A parabolic quantum dot with Rashba coupling in a magnetic field

An electron in the continuum plane has H = ½π² + 4.5r² + (σ_xπ_y − σ_yπ_x) − 0.25σ_z, with π = p + 1.25(−y, x) for a field B = 2.5, Pauli matrices σ and ħ = m = e = 1. Enclose E, the lowest level with J = L_z + σ_z/2 = −3/2.

Bounds, including intermediate ones, are rounded outwards (lower ones down, upper ones up). Relative gaps and percentages come from the printed numbers.

The Fock–Darwin frequencies are Ω = √(9 + 1.5625) = 3.25 and Ω ± B/2 = 4.5 and 2. With n₊ and n₋ circular quanta, L_z = n₊ − n₋ and the energy is 3.25 + 4.5n₊ + 2n₋ − 0.25σ_z. The coupling raises n₊ while turning ↑ to ↓, with the squared element (1·4.5)²(n₊ + 1)/3.25 = (81/13)(n₊ + 1), and raises n₋ while turning ↓ to ↑, with (16/13)(n₋ + 1). The sector is a chain with energies aᵢ and bonds bᵢ from i to i + 1:
i | n₊, n₋, spin | aᵢ | bᵢ²
0 | 0, 1, ↓ | 5.5 | 32/13
1 | 0, 2, ↑ | 7 | 81/13
2 | 1, 2, ↓ | 12 | 48/13
3 | 1, 3, ↑ | 13.5 | 162/13
4 | 2, 3, ↓ | 18.5 | 64/13
5 | 2, 4, ↑ | 20 | 243/13
6 | 3, 4, ↓ | 25 | 80/13
7 | 3, 5, ↑ | 26.5 | 324/13

Read as a gauge field, the coupling costs 1, and the diamagnetic inequality gives H ≥ 3 − 1 − 0.25 = 1.75. Completing a square on each mode instead leaves 3.25 − 0.25 − 18/13 for ↑ and 3.25 + 0.25 − 8/13 for ↓, so H ≥ 21/13.

Cutting the chain gives upper bounds. For lower bounds, Cauchy–Schwarz trades each bond b of the tail for shifts −w and −b²/w of its two sites. If the tail then stays above ε, there are at most as many levels below ε as negative pivots dᵢ = aᵢ − ε − bᵢ²/dᵢ₊₁.

Keep 3 sites, with w alternating between 0.45 and 0.96 from b₂ on. Site 3 becomes 13.5 − 0.96 − (48/13)/0.45 ≥ 4.334, and site 4 becomes 18.5 − 0.45 − (162/13)/0.96 ≥ 5.069. Every two sites these rise by 3.8 and 0.0096. At ε = 4.222:
  d₂ = 7.778 − 0.45 ≈ 7.328
  d₁ = 2.778 − (81/13)/7.328 ≈ 1.9277
  d₀ = 1.278 − (32/13)/1.9277 ≈ 0.0011
With no negative pivots, E ≥ 4.222. The plain cut at ε = 4.242 has
  d₂ = 7.758
  d₁ = 2.758 − (81/13)/7.758 ≈ 1.9549
  d₀ = 1.258 − (32/13)/1.9549 ≈ −0.0012
With one negative pivot, E ≤ 4.242.

Keep 6 sites, with w alternating between 0.96 and 0.29 from b₅ on. Site 6 becomes 25 − 0.29 − (243/13)/0.96 ≥ 5.2388461, and site 7 becomes 26.5 − 0.96 − (80/13)/0.29 ≥ 4.3198408. Every two sites these rise by 0.0096 and 2.3. At ε = 4.2230491:
  d₅ = 15.7769509 − 0.96 ≈ 14.817
  d₄ = 14.2769509 − (64/13)/14.817 ≈ 13.9447
  d₃ = 9.2769509 − (162/13)/13.9447 ≈ 8.38331
  d₂ = 7.7769509 − (48/13)/8.38331 ≈ 7.3365154
  d₁ = 2.7769509 − (81/13)/7.3365154 ≈ 1.92766907
  d₀ = 1.2769509 − (32/13)/1.92766907 ≈ 0.00000015
With no negative pivots, E ≥ 4.2230491. The plain cut at ε = 4.2230522 has
  d₅ = 15.7769478
  d₄ = 14.2769478 − (64/13)/15.776948 ≈ 13.9649054
  d₃ = 9.2769478 − (162/13)/13.9649054 ≈ 8.38460101
  d₂ = 7.7769478 − (48/13)/8.38460101 ≈ 7.336580073
  d₁ = 2.7769478 − (81/13)/7.336580073 ≈ 1.927673456
  d₀ = 1.2769478 − (32/13)/1.927673456 ≈ −0.000000043
With one negative pivot, E ≤ 4.2230522.

In exact arithmetic, with gaps relative to the oscillator energy 3.25:
sites | first w | lower | upper | relative gap | seconds
1 | 1.4 | 4.0 | 5.6 | 0.49 | 0.03
2 | 0.96 | 4.17 | 4.52 | 0.11 | 0.04
3 | 0.45 | 4.222 | 4.242 | 0.0062 | 0.04
4 | 0.96 | 4.2228 | 4.2250 | 6.8e-4 | 0.04
5 | 0.34 | 4.223048 | 4.223098 | 1.5e-5 | 0.05
6 | 0.96 | 4.2230491 | 4.2230522 | 9.5e-7 | 0.04
8 | 0.96 | 4.2230493438 | 4.2230493457 | 5.8e-10 | 0.04

The eigenstate's weights on sites 0 to 5 are about 0.5736, 0.3799, 0.0440, 0.0023, 1.5e-4 and 3.3e-6 (uncertified). The unrounded weights of all sites give ⟨σ_z⟩ ≈ −0.235. Second-order perturbation theory from site 0 gives 5.5 − (32/13)/1.5 ≈ 3.859, which is below the best lower bound by 11% of 3.25.

The lowest level at six values of J:
J | without the coupling | lower | upper
3/2 | 7.5 | 5.63631 | 5.63632
1/2 | 3 | 1.93910 | 1.93911
−1/2 | 3.5 | 2.65595 | 2.65596
−3/2 | 5.5 | 4.22304 | 4.22305
−5/2 | 7.5 | 5.88643 | 5.88644
−7/2 | 9.5 | 7.60068 | 7.60069
Of these, J = 1/2 is the lowest. Any other J has n₊ ≥ 2 or n₋ ≥ 4, so its quanta carry at least 8. Completing squares with a share 0.4 of that energy absorbs the coupling, and leaves at least 3.25 + 0.6·8 + min(−0.25 − (18/13)/0.4, 0.25 − (8/13)/0.4) ≥ 4.338, so J = 1/2 is the ground state.